The spin of three strongly repelling electrons on a six-site cluster with 10 bonds

The six sites have one orbital each, and the 10 bonds are 1–2–3–4–5, 1–3, 1–5, 1–6, 2–5, 2–6 and 3–6. The Hamiltonian is H = −t Σ hᵢⱼ + U Σ nᵢ↑nᵢ↓, where hᵢⱼ = Σσ (c†ᵢσ cⱼσ + h.c.) hops along a bond. Here t = −1, so energies are in units of |t|.

This finite Hubbard model holds three electrons, and E(S) is its lowest energy with total spin S. Which spin does the ground state have at large U, and from which U on can that be proved?

Each U that suffices for the proof is rounded up, as are bounds marked ≤, and any U up to which a trial state wins is rounded down. Ratios and percentages come from the printed numbers.

The one-electron levels are −2.1907, −1.1876, −1, 0.1505, 0.7299 and 3.4979. The fully polarized state fills the lowest three, for an energy of −4.3783 at any U. Let T be the hopping, P project on states with no doubly occupied site, and Q = 1 − P. At U = ∞ only PTP is left.

S | multiplets in P | in Q | lowest of T | lowest of PTP
1/2 | 40 | 30 | −5.5690 | −4.2329
3/2 | 20 | 0 | −4.3783 | −4.3783

The quartet wins at U = ∞, and since that state feels no repulsion, its energy E* ≈ −4.3783 is an upper bound at every U. For another spin, let γ be the height of PTP above E*, and κ the depth of T below E*, so that Q(H − E*)Q ≥ U − κ. With B = QTP, the Schur complement shows that this spin lies above E* once U > κ + ‖B(PTP − E*)⁻¹B†‖, and more crudely once U > κ + ‖B‖²/γ. For S = 1/2 the crude value is about 1.1907 + 15.83/0.1454. Keeping all of QHQ gives the exact U at which the spin passes E*. Each value is rounded up and verified (0.01 s in all), and covers every larger U.

S | κ | γ | ‖B‖² | U that suffices: crude | with the resolvent | with all of QHQ
1/2 | 1.1907 | 0.1454 | 15.83 | 111 | 31 | 26.7

So the ground state is a quartet for every U ≥ 26.7. The crude test asks for 4.2 times that, and the resolvent for 1.16 times. Trial states show where full polarization fails. Moving the top electron to the lowest orbital with its spin reversed gains 1.1907, and costs U times the double occupancy Σ⟨nᵢ↑⟩⟨nᵢ↓⟩ = 2×0.1750×0.1235 + 0.4534×0.2399 + 0.2720×0.2185 + 0.3204×0.2853 + 0.6043×0.0095 ≈ 0.309. A Gutzwiller factor g on the doubly occupied amplitudes trades one for the other.

g | ⟨T⟩ − E* ≤ | double occupancy ≤ | beats E* for U <
1 | −1.1906 | 0.30850 | 3.85
0.7 | −1.0638 | 0.17939 | 5.93
0.5 | −0.8043 | 0.10035 | 8.01
0.3 | −0.3815 | 0.03861 | 9.88
0.2 | −0.1106 | 0.01754 | 6.30
0.1 | 0.1945 | 0.00445 | never

The best state with one reversed spin beats E* up to U = 26.6. The threshold for full polarization therefore lies between 26.6 and 26.7. The table's best Gutzwiller state gets to 37% of the latter. Uncertified values of E(S) − E*, for the spins that depend on U, are:

U | S = 1/2
1 | −0.928
2 | −0.738
5 | −0.415
10 | −0.195
20 | −0.043
50 | 0.065
100 | 0.104

Other electron numbers N < 6 go the same way.

N | E* | other S | κ | γ | ‖B‖² | U with the resolvent | with all of QHQ
2 | −3.5155 (S = 0) | 1 | −0.1372 | 0.1372 | 0.00 | 0 | 0
4 | −4.6268 (S = 1) | 0 | 2.1298 | 0.5236 | 19.15 | 17.3 | 12.4
4 | the same | 2 | −0.3990 | 0.3990 | 0.00 | 0 | 0
5 | −3.4979 (S = 5/2) | 1/2 | 4.2587 | 0.2958 | 19.89 | 30.2 | 24.8
5 | the same | 3/2 | 2.9206 | 0.0924 | 14.74 | 51.7 | 48